Lowest energy at 5/2 flux quanta per cell in a rectangular lattice with plane group pm

A spinless charge in the infinite plane has H = (−i∇ − A)² + V, with

V = −0.1 C₁ + 0.05 C₂ + 0.05 C₃
C₁ = cos y
C₂ = sin y
C₃ = cos x sin y

The coordinates are the phases bᵢ·r of the cell's reciprocal basis, so ∇² = ∂x² + 0.75∂y², with energies in units of ħ²b₁²/2m. Reciprocal vectors G = (h, j) have integer entries, and |G|² = h² + 0.75j². Lengths are in units of 1/b₁. The field B = curl A is uniform, and B times the cell's area is 2π × 5/2. Bound the bottom E₀ of the spectrum.

Bounds are rounded outwards (lower ones down, upper ones up) unless marked ≈, and the factors exp(−X/2) and √(1 − exp(−X)) below are rounded up. Percentages come from the printed numbers.

The cell's area is 4π²/√0.75, so B ≈ 0.34458056, and without V the Landau levels are (2n + 1)B. Term by term V ≥ −(0.1×1 + 0.05×1 + 0.05×1) = −0.2, and subdividing the cell proves V ≥ v = −0.142. Hence E₀ ≥ B + v ≥ 0.2025. By the diamagnetic inequality, E₀ is also at least its value with no field, which plane waves put above −0.0087. To mix the two, let K = (−i∇ − A)² ≥ B and write H = 0.9K + (0.1K + V). The bracket is at least the bottom of −0.1∇² + V, which plane waves put above −0.0557. So E₀ ≥ 0.9B − 0.0557 ≥ 0.2544, better than either.

Let P project on the lowest Landau level. It turns a wave exp(iG·r) into exp(−X/2) times a unitary, with X = |G|²/2B. These are the waves of V and V²:

wave | G² | sum of coefficients' sizes ≤ | X | exp(−X/2) ≤
C₁ | 0.75 | 1 | 1.088 | 0.581
C₂ | 0.75 | 1 | 1.088 | 0.581
C₃ | 1.75 | 1 | 2.539 | 0.281
C₄ = cos x | 1 | 1 | 1.45 | 0.485
C₅ = cos 2y | 3 | 1 | 4.35 | 0.114
C₆ = sin 2y | 3 | 1 | 4.35 | 0.114
C₇ = cos 2x | 4 | 1 | 5.804 | 0.055
C₈ = cos x cos 2y | 4 | 1 | 5.804 | 0.055
C₉ = cos x sin 2y | 4 | 1 | 5.804 | 0.055
C₁₀ = cos 2x cos 2y | 7 | 1 | 10.2 | 0.007

So ‖PVP‖ ≤ 0.1×0.581 + 0.05×0.581 + 0.05×0.281 = 0.1012. Each wave leaks out of the level with amplitude √(1 − exp(−X)), so the squared coupling to higher levels is at most (0.1×0.815 + 0.05×0.815 + 0.05×0.96)² ≤ 0.02899. It's also at most ‖PV²P‖, and
V² = 0.006875 + 0.0025 C₄ + 0.003125 C₅ − 0.005 C₆ + 0.000625 C₇ − 0.0025 C₈ − 0.005 C₉ − 0.000625 C₁₀
makes that at most 0.006875 + 0.0025×0.485 + 0.003125×0.114 + 0.005×0.114 + 0.000625×0.055 + 0.0025×0.055 + 0.005×0.055 + 0.000625×0.007 ≤ 0.00947. The two blocks of H are at least B − 0.1012 ≥ 0.24338 and 3B + v ≥ 0.89174. The 2×2 matrix with that diagonal and squared coupling 0.00947 gives E₀ ≥ 0.2290, which is no improvement. From above, the level's Gaussian state damps each wave by exp(−X). Centred at (0, 11/6)π, where C₁ ≈ 0.866, C₂ ≈ −0.500 and C₃ ≈ −0.500, it gives E₀ ≤ 0.3051.

The unitaries for (1, 0) and (0, 1) commute up to exp(±2πi × 2/5), so they reduce to 5×5 clock and shift matrices, times phases exp(iθ₁) and exp(iθ₂). Now let P keep N levels. At each θ, Ritz's method gives an upper bound. Any E < (2N + 1)B + v is a lower one if no eigenvalue falls below it on subtracting [PV²P − (PVP)²]/[(2N + 1)B + v − E] (Schur). The best state's energy is stationary in θ, so a grid of half-spacing δ misses it by at most ½Σ|V(G)|(|h| + |j|)²δ² ≈ 0.156δ², an allowance that the lower bounds include.

N | (2N + 1)B + v | E₀ ≥ | E₀ ≤ | width/(B − E₀) | allowance for θ | time
1 | 0.89 | 0.2737 | 0.2791 | 8.0% | 2.1×10⁻⁵ | 0.2 s
2 | 1.58 | 0.2764 | 0.2789 | 3.7% | 2.1×10⁻⁵ | 0.2 s
4 | 2.96 | 0.27690 | 0.27711 | 0.31% | 2.3×10⁻⁶ | 0.7 s
8 | 5.72 | 0.2769235 | 0.2769269 | 0.0050% | 2.3×10⁻⁶ | 1.4 s
20 | 13.99 | 0.2769235 | 0.2769260 | 0.0037% | 2.3×10⁻⁶ | 7.8 s

So 0.2769235 ≤ E₀ ≤ 0.2769260, and the lattice lowers the energy by between 0.0676545 and 0.0676571. The lowest level's upper bound alone finds 97% of the proved 0.0676545. At other fields:

flux quanta | B | E₀ | B − E₀
0 | 0 | [−0.0087, −0.0086] | [0.0086, 0.0087]
2 | 0.27566 | [0.2151, 0.2154] | [0.0602, 0.0606]
5/2 | 0.34458056 | [0.2769235, 0.2769260] | [0.0676545, 0.0676571]
6 | 0.82699 | [0.7339, 0.7342] | [0.0927, 0.0931]